The magnetization curve of the spin-(1, ½, ½) Heisenberg diamond chain

Each cell n ∈ ℤ has spins aₙ, bₙ and cₙ of lengths 1, ½ and ½ (ħ = 1), and

H = H₀ − h Sᶻ_total, with H₀ = Σₙ [aₙ·bₙ + aₙ·cₙ + bₙ·aₙ₊₁ + cₙ·aₙ₊₁ + bₙ·cₙ].

Bound M, the ground state's Sᶻ per cell, for h ≥ 0.

Bounds on energies, M and h are rounded outwards (lower ones down, upper ones up). Widths come from the printed bounds.

Let e(h) be the ground-state energy per cell. At h = 0.8, the translates of

K = 0.5 a₁·b₁ + 0.5 a₂·b₂ + 0.5 a₁·c₁ + 0.5 a₂·c₂ + b₁·a₂ + c₁·a₂ + 0.9 b₁·c₁ + 0.1 b₂·c₂ − 0.2 aᶻ₁ − 0.6 aᶻ₂ − 0.6 bᶻ₁ − 0.2 bᶻ₂ − 0.6 cᶻ₁ − 0.2 cᶻ₂

add up to H. The lowest sectors of K begin at −2.412 for total Sᶻ = −1 (30 states), −2.787 for 0 (36), −2.786 for 1 (30) and −2.487 for 2 (17). So e(0.8) ≥ −2.787.

Below, L ≤ e comes in the same way from clusters of up to eight spins, with the best added operator that cancels between translates. These are separate certificates, which are not printed, and L(0.8) = −2.665 improves on the bound from K. A matrix-product state with ⟨H₀⟩ ≤ ε and magnetization m (both rounded safely) gives e ≤ U = ε − hm, rounded up. Reversing all spins shows that M ≥ 0 for h > 0. A ground state at h is a trial state at h′, so (h′ − h)M ≤ U(h) − L(h′), and the best h′ on each side gives the last column. A cluster certificate proves M = 2 for h > 4.001.

h | ε | m | U | L | proved M
0 | −2.5529 | 0 | −2.5529 | −2.623 | within ±0.15
0.4 | −2.5529 | 0 | −2.5529 | −2.625 | 0 to 0.29
0.8 | −2.4261 | 0.2221 | −2.6037 | −2.665 | 0 to 0.47
1.2 | −2.2537 | 0.3945 | −2.7271 | −2.791 | 0.15 to 0.65
1.6 | −2.0038 | 0.5728 | −2.9202 | −2.985 | 0.32 to 0.82
2 | −1.6629 | 0.7619 | −3.1867 | −3.245 | 0.50 to 1.01
2.4 | −1.2191 | 0.9635 | −3.5315 | −3.59 | 0.71 to 1.20
2.8 | −0.6772 | 1.1719 | −3.9585 | −4.008 | 0.92 to 1.40
3.2 | −0.0669 | 1.3754 | −4.4681 | −4.515 | 1.15 to 1.58
3.6 | 0.6418 | 1.5836 | −5.0591 | −5.097 | 1.36 to 1.73
4 | 2.25001 | 2 | −5.74999 | −5.75001 | 1.63 to 2
4.4 | 2.25 | 2 | −6.55 | −6.55 | 2

The trial states stay at m ≈ 0 from h = 0 to 0.4, but with U − L up to 0.0721 there, M is held only loosely. The trial state at h = 0 has, averaged over n, ⟨aₙ·bₙ⟩ = −0.701, ⟨aₙ·cₙ⟩ = −0.701, ⟨bₙ·aₙ₊₁⟩ = −0.701, ⟨cₙ·aₙ₊₁⟩ = −0.701 and ⟨bₙ·cₙ⟩ = 0.250.

At h = 0.4, the rows 0 and 0.8 give (−2.623 + 2.5529)/0.4 ≤ M ≤ (−2.5529 + 2.665)/0.4. That interval depends on the cluster (a run of sites in the order a₁, b₁, c₁, a₂, …) as follows. The row a₁…c₂ beats the −2.787 of K on the same cluster, because K has only simple weights and no other added operator.

best of up to three clusters of each length, by the sum of both L | L(0) | L(0.8) | M(0.4) | width, as a part of saturation | time
a₁…a₂ | −2.75001 | −2.991 | 0 to 1.10 | 55% | 0.1 s
a₁…b₂ | −2.75001 | −2.916 | 0 to 0.91 | 46% | 0.2 s
a₁…c₂ | −2.75001 | −2.766 | 0 to 0.54 | 27% | 0.3 s
a₁…a₃ | −2.623 | −2.688 | 0 to 0.34 | 17% | 0.9 s
first table (up to 8 spins) | −2.623 | −2.665 | 0 to 0.29 | 15% | 5 s

The rounded table can't prove an exactly flat plateau, but it limits how wide one can be. A state of magnetization M has ⟨H₀⟩ ≥ L + hM for every row of the first table. To be a ground state it must lie at or below every trial energy, which is possible only between the fields listed here for chosen values of M.

M | ⟨H₀⟩ ≥ | lowest h | highest h
0 | −2.623 | 0 | (−2.4261 + 2.623)/0.2221 ≤ 0.89
1 | −1.19 | (−1.19 + 1.6629)/(1 − 0.7619) ≥ 1.98 | (−0.6772 + 1.19)/(1.1719 − 1) ≤ 2.99